First hole band in a continuum model of twisted bilayer MoTe₂ at 3°, with a 40 meV bias

Take a moiré period of 6.7 nm and a mass of 0.6 mₑ, rounded so that a wave p = (h, j), in reciprocal vectors 60° apart, costs 74|p|² = 74(h² + hj + j²) meV. Summing over g = (1, 0), (−1, 1), (0, −1), and with illustrative couplings, one valley's holes see −22 Σ cos(g·r + 145°) + 20 in layer 1 and −22 Σ cos(g·r − 145°) − 20 in layer 2. Tunnelling out of layer 2 multiplies by −13 Σ exp(iq·r), over q = (−1/3, −1/3), (2/3, −1/3), (−1/3, 2/3). Bloch vector k has p = k + G + K in layer 1 and k + G − K in layer 2, with K = (1/3, 1/3). G is any reciprocal vector. With bands E₁(k) ≤ E₂(k) ≤ …, bound the first one's width W and the gap Δ = min E₂ − max E₁, and test whether the band is topological.

Bounds not marked as approximate are rounded outwards (lower ones down, upper ones up), scaled squared distances up and margins down. Percentages and bounds on W and Δ come from the printed numbers.

The potential is at least −79.9 and the tunnelling at most 39 in norm, so H ≥ 74|p|² − 118.9. Using that on the waves beyond a cutoff, in the Schur complement, gives a lower matrix to set against Ritz's. At Γ and ±K, combine each wave with its turns by 120°, which takes (1, 0) to (−1, 1), and by 240°, weighted by 1, ωᵐ and ω²ᵐ, with ω = exp(2πi/3). H conserves this rotation index m, and the waves with |p|² ≤ 1/3 give these small matrices:

k | m | layer: diagonal entry | size of coupling | lowest level ≤ | with more waves
Γ | 0 | 1: 74/3 + 20 − 22 cos 145° ≈ 62.69; 2: 74/3 − 20 − 22 cos 145° ≈ 22.69 | 26 | 9.9 | [6.2, 6.3]
Γ | 1 | 1: 74/3 + 20 − 22 cos 265° ≈ 46.58; 2: 74/3 − 20 − 22 cos 265° ≈ 6.58 | 13 | 2.8 | [−0.8, −0.7]
Γ | 2 | 1: 74/3 + 20 − 22 cos 25° ≈ 24.73; 2: 74/3 − 20 − 22 cos 25° ≈ −15.27 | 13 | −19.1 | [−23.9, −23.8]
K | 0 | 1: 74/3 + 20 − 22 cos 145° ≈ 62.69; 2: −20 | 13√3 | −25.7 | [−33.7, −33.6]
K | 1 | 1: 74/3 + 20 − 22 cos 25° ≈ 24.73 | – | 24.8 | [13.5, 13.6]
K | 2 | 1: 74/3 + 20 − 22 cos 265° ≈ 46.58 | – | 46.6 | [27.0, 27.1]
−K | 0 | 1: 20; 2: 74/3 − 20 − 22 cos 145° ≈ 22.69 | 13√3 | −1.2 | [−5.8, −5.7]
−K | 1 | 2: 74/3 − 20 − 22 cos 25° ≈ −15.27 | – | −15.2 | [−23.2, −23.1]
−K | 2 | 2: 74/3 − 20 − 22 cos 265° ≈ 6.58 | – | 6.6 | [1.1, 1.2]

In the whole zone |k| ≤ 1/√3, and one lower matrix serves for all levels below 15 if the omitted waves lie higher:

waves | omitted waves at least | upper − lower for E₁ and E₂ at the corners
24 | 74(√(13/3) − 1/√3)² − 118.9 ≈ 49 | up to about 3.2
42 | 74(√(19/3) − 1/√3)² − 118.9 ≈ 159 | up to about 0.068
72 | 74(√(31/3) − 1/√3)² − 118.9 ≈ 396 | up to about 0.00024

The rotations and a mirror with complex conjugation leave 1/6 of the zone, a triangle with corners Γ = (0, 0), K′ = (2/3, −1/3) and K = (1/3, 1/3) (K′ is equivalent to −K). Cut it into cells, and let μ ≤ E₁ be the lower matrix's least eigenvalue. For any point c, μ − 74|k − c|² is concave in k, so its least value at the corners bounds the whole cell. With rounded entries, four triangles give E₁ ≥ −35.1:

corners | μ there | c | 74 × squared distance to c | least difference
Γ, (1/3, −1/6), (1/6, 1/6) | −23.9, −25.1, −29.4 | (0.19, 0.12) | 5.5, 4.6, 0.2 | −29.7
(1/6, 1/6), (1/3, −1/6), K | −29.4, −25.1, −33.7 | (0.33, 0.2) | 2.5, 9.9, 1.4 | −35.1
(1/3, −1/6), (1/2, 0), K | −25.1, −29.3, −33.7 | (0.33, 0.2) | 9.9, 2.6, 1.4 | −35.1
(1/3, −1/6), K′, (1/2, 0) | −25.1, −23.2, −29.3 | (0.47, −0.03) | 4.2, 5.3, 0.2 | −29.5

From above, freeze each cell's lowest state at its centre. Its energy is convex in k, so the corners prove E₁ ≤ −19.4:

corners | frozen state's energy there
Γ, (1/3, −1/6), (1/6, 1/6) | −20.6, −23.0, −26.3
(1/6, 1/6), (1/3, −1/6), K | −29.0, −19.5, −31.7
(1/3, −1/6), (1/2, 0), K | −19.4, −29.0, −31.8
(1/3, −1/6), K′, (1/2, 0) | −22.8, −19.8, −26.3

E₂ is bounded from below like E₁, after adding to the lower matrix a large multiple of the projector on the centre's lowest state, which has rank one. Conversely, E₁ ≤ −33.6407 at K, E₁ ≥ −23.1339 at −K and E₂ ≤ −5.9007 at about (0.473, −0.236), found by the bisection below, so Δ ≤ 17.2332 and W ≥ 10.5068. The slack is the distance to that, as a share of it. Now bisect the worst cell repeatedly, each half keeping its parent's bound if that is better. Here the corner values and distances aren't rounded.

triangles, at most | min E₁ ≥ | max E₁ ≤ | min E₂ ≥ | W ≤ | slack | time
4 | −35.0 | −19.4 | −8.6 | 15.6 | 48% | 0.1 s
16 | −33.65 | −22.53 | −6.80 | 11.12 | 5.8% | 0.6 s
64 | −33.6451 | −23.1338 | −5.9228 | 10.5113 | 0.043% | 1.9 s
256 | −33.6451 | −23.1338 | −5.9009 | 10.5113 | 0.043% | 5.7 s

So 10.5068 ≤ W ≤ 10.5113 and 17.2329 ≤ Δ ≤ 17.2332 meV. The band is isolated, with Δ/W ≥ 1.6, and has m = 2, 0 and 1 at Γ, K and −K. Up to sign, their sum is the Chern number modulo 3, so that is a multiple of 3, perhaps zero.

As the bias (half of which is added to layer 1, and half taken from the last layer) varies from its 40 meV, these are the lowest state's m and the least margin by which it lies below the next:

bias | Γ | K | −K
0 | 2, by 14 | 0, by 12 | 0, by 12
5 | 2, by 15 | 0, by 16 | 0, by 7.9
15 | 2, by 20 | 0, by 25 | 1, by 0.30
40 | 2, by 23 | 0, by 47 | 1, by 17
80 | 2, by 24 | 0, by 66 | 1, by 24

So bands 1 and 2 touch at −K between 5 and 15.